The form factor and inner probability of a donor at the centre of a harmonic dot, for l = 0

One particle moves in the 3D continuum with H = −½∇² + V, where V = −1/r + r²/50. Its lowest state with angular momentum l = 0 is ψ, with energy E₀. Enclose the form factor F = ⟨sin(qr)/(qr)⟩ at q = 1 and the inner probability P that r < 2, using trial functions that are exp(−κr) times a polynomial of n terms. Bounds are rounded outwards. Widths are taken from the printed bounds; other table entries, intermediate steps and diagnostics use unrounded values.

The bound τ is rounded up, except where it multiplies another number. The table's energies E are rounded up too.

As r² is convex in 1/r, it lies above its tangent at r = 5/2, 75/4 − 125/(4r). So V ≥ 3/8 − 13/(8r), and the second l = 0 level is at least β = 3/8 − (13/8)²/8 = 23/512 ≈ 0.04492.

Take the radial trial function φ = (1 + r/3)g, with g = exp(−4r/3). Averages over the density g²r² are [rᵏ] = (k + 2)!/(2×(8/3)ᵏ). Hφ = hg, with h = −1/3 − 8r/27 + r²/50 + r³/150. The squared norm is 1 + 3/4 + 3/16 = 31/16, while [(1 + r/3)h] = −1/3 − 11/24 − 319/2400 + 27/640 + 81/5120 = −66553/76800 ≈ −0.866576 and [h²] ≈ 1/9 + 2/9 + 1357/10800 − 33/640 − 0.02527734 + 0.004983398 + 0.002491699 ≈ 0.389617. So E ≈ −0.44726, which before rounding leaves the variance σ² ≈ 0.0010467. By Temple and Eckart, φ's angle to ψ has tan θ ≤ τ = σ/(β − E) = 0.032353/0.49219 ≈ 0.0658.

Expanding ⟨ψ|A|φ⟩ about either state shows that their means differ by at most τ(Δ + Δ_ψ), where Δ and Δ_ψ are the standard deviations of A in φ and ψ. For A = sin(r)/(r), φ has ⟨A⟩ ≈ 0.6945 and ⟨A²⟩ = 8632/15625, so Δ = 0.2649. The gap limits ψ's spread: Aψ's excited part has the energy ½⟨A′²⟩, so Δ_ψ² ≤ ⟨A′²⟩/(2(β − E)) ≤ 0.5040², as |A′| ≤ 1/2. So ⟨A⟩ ≤ 0.6945 + 0.06573×(0.2649 + 0.5040) ≈ 0.7451, and likewise ⟨A⟩ ≥ 0.643.

In φ, P = 1 − (90527/2511) exp(−16/3) ≈ 0.8259 = sin²(1.140). A projector's angle changes by at most θ ≤ 0.06564, so P lies in [0.773, 0.873].

Each row takes the round κ with the least τ, in a range set by a numerical estimate of ⟨r⟩, with round coefficients up to n = 2 and Ritz vectors beyond, all evaluated in exact rationals. The times leave out the search:
n | κ | ms | E | σ | τ | F in φ | in ψ | P in φ | in ψ
1 | 1 | 0.3 | −0.440000 | 0.0735 | 0.152 | 0.6400 | [0.517, 0.763] | 0.7619 | [0.623, 0.877]
2 | 4/3 | 0.4 | −0.447264 | 0.0324 | 0.0658 | 0.6945 | [0.643, 0.746] | 0.8259 | [0.773, 0.873]
3 | 8/5 | 1 | −0.447829 | 0.0123 | 0.0249 | 0.6931 | [0.674, 0.713] | 0.8259 | [0.806, 0.845]
4 | 4/3 | 2 | −0.447907 | 0.00608 | 0.0124 | 0.6938 | [0.684, 0.704] | 0.8264 | [0.816, 0.836]
6 | 7/4 | 3 | −0.447913 | 0.000664 | 0.00135 | 0.6938 | [0.6927, 0.6949] | 0.8264 | [0.8253, 0.8274]
8 | 7/4 | 4 | −0.447913 | 0.000154 | 0.000313 | 0.69380 | [0.69356, 0.69404] | 0.82636 | [0.82612, 0.82661]
12 | 7/4 | 8 | −0.447913 | 4.88×10⁻⁶ | 9.91×10⁻⁶ | 0.693801 | [0.693792, 0.693809] | 0.826365 | [0.826357, 0.826373]

The last intervals are 0.0025% and 0.0019% of their middles wide. Finite differences (uncertified) give F = 0.6938 and P = 0.8264, and the rest of the spectrum from 0.226, so β keeps 73% of the gap. The worked φ's true tan θ is 0.022, against 0.066. For F, the true Δ_ψ is 0.259, against the last row's bound of 0.504.